The first gap of a non-separable three-dimensional optical lattice, without searching the zone

An atom in the infinite continuum has H = −(∂x² + ∂y² + 0.75∂z²) + V, of period 2π in each coordinate, with

V = −1.5 C₁ − 1.5 C₂ − C₃ − 0.4 C₄ − 0.3 C₅
C₁ = cos x
C₂ = cos y
C₃ = cos z
C₄ = cos y cos z
C₅ = cos 2x cos z

All quantities are dimensionless, and Eₙ(k) is the nth Bloch level. Bound Δ = min E₂(k) − max E₁(k).

Bounds are rounded outwards (lower ones down, upper ones up). Percentages and bounds on Δ come from the printed numbers.

First compare with separable potentials. For factors in [−1, 1], a product falls short of 1 by at most the sum of their shortfalls, and is at most the mean of their squares. Both bounds are exact at the origin:

−1 + cos y + cos z ≤ C₄ ≤ 1/2 + (1/4) cos 2y + (1/4) cos 2z
−1 + cos 2x + cos z ≤ C₅ ≤ 1/2 + (1/4) cos 4x + (1/4) cos 2z
V ≥ V₋ = −0.35 − 1.5 cos x − 0.075 cos 4x − 1.5 cos y − 0.1 cos 2y − cos z − 0.175 cos 2z
V ≤ V₊ = 0.7 − 1.5 cos x − 0.3 cos 2x − 1.9 cos y − 1.7 cos z

Their bands are sums of one-dimensional bands, whose edges are periodic or antiperiodic levels. Leaving out the constants:

axis | V₋: band 1 starts above | V₋: band 2 starts above | V₊: band 1 ends below
x | −0.710 | 0.631 | −0.787
y | −0.736 | 0.662 | −0.989
z | −0.492 | 0.523 | −0.950

So E₁ ≤ 0.7 − 0.787 − 0.989 − 0.95 = −2.026 and, exciting along z, E₂ ≥ −0.35 − 0.71 − 0.736 + 0.523 = −1.273. That proves Δ ≥ 0.753.

Next put walls at x, y, z = ±π. Every Bloch state is allowed by free (Neumann) walls, and every state within hard (Dirichlet) walls obeys any Bloch condition. So at all k, E₂ is at least the second free level N₂, and E₁ at most the first hard level D₁. The box's states separate by parity. Term by term, V ≥ v = −(1.5×1 + 1.5×1 + 1×1 + 0.4×1 + 0.3×1) = −4.7.

The factor cosⁿ(x/2) vanishes on the walls, and has ⟨−∂x²⟩ = n²/(8n − 4) and ⟨cos hx⟩ = n!²/[(n − h)!(n + h)!]. The product with n = 3, 3 and 3 has kinetic energy 9/20 + 9/20 + 27/80, and ⟨C₁⟩ = 3/4, ⟨C₂⟩ = 3/4, ⟨C₃⟩ = 3/4, ⟨C₄⟩ = 9/16 and ⟨C₅⟩ = 9/40. So D₁ ≤ −2.055, which with the bound from V₋ gives Δ ≥ 0.782.

N₂ is the least of the second all-even free level and the other parities' lowest ones.

In large bases of sines and cosines, Ritz's method and a Schur complement, with V ≥ −4.7 on the omitted functions, give:

walls | first function | its energy | lowest level | second level
free | 1 | 0 | [−2.126, −2.125] | [−0.204, −0.203]
free | sin(z/2) | 0.6875 | [−0.96577, −0.96576] | –
free | sin(y/2) | 1 | [−0.605, −0.604] | –
free | sin(x/2) | 1 | [−0.657, −0.656] | –
free | sin(y/2) sin(z/2) | 1.5875 | [0.386, 0.387] | –
free | sin(x/2) sin(z/2) | 1.6875 | [0.388, 0.389] | –
free | sin(x/2) sin(y/2) | 2 | [0.858, 0.859] | –
free | sin(x/2) sin(y/2) sin(z/2) | 2.5875 | [1.717, 1.718] | –
hard | cos(x/2) cos(y/2) cos(z/2) | −1.4125 | [−2.10306, −2.10305] | –

So N₂ ≥ −0.96577, from the sin(z/2) level, D₁ ≤ −2.10305, and Δ ≥ 1.13728. Conversely, E₂ ≤ −0.96576 at k = (0, 0, 1/2) and E₁ ≥ −2.10306 at (1/2, 1/2, 1/2), so Δ ≤ 1.13730. Reflected in the walls, a box's states are Bloch states, and here the walls lose nothing within the precision. Smaller bases, with at least one function for each level, fall short of that upper bound on Δ as follows.

kinetic energy up to | free functions | N₂ ≥ | D₁ ≤ | Δ ≥ | relative shortfall | time
1 | 13 | −3.97 | −1.41 | −2.56 | 325% | 42 ms
2.5 | 36 | −2.73 | −1.57 | −1.16 | 202% | 94 ms
5 | 88 | −1.13 | −2.06 | 0.93 | 18% | 44 ms
10 | 213 | −0.9665 | −2.1018 | 1.1353 | 0.18% | 53 ms
20 | 548 | −0.96577 | −2.10304 | 1.13727 | 0.0026% | 0.1 s

Moving one pair of walls to 0 and 2π gives N₂ ≥ −2.116 and D₁ ≤ −0.64 for x; N₂ ≥ −2.119 and D₁ ≤ −0.584 for y; N₂ ≥ −2.121 and D₁ ≤ −0.942 for z. Each of these fails to separate the bands.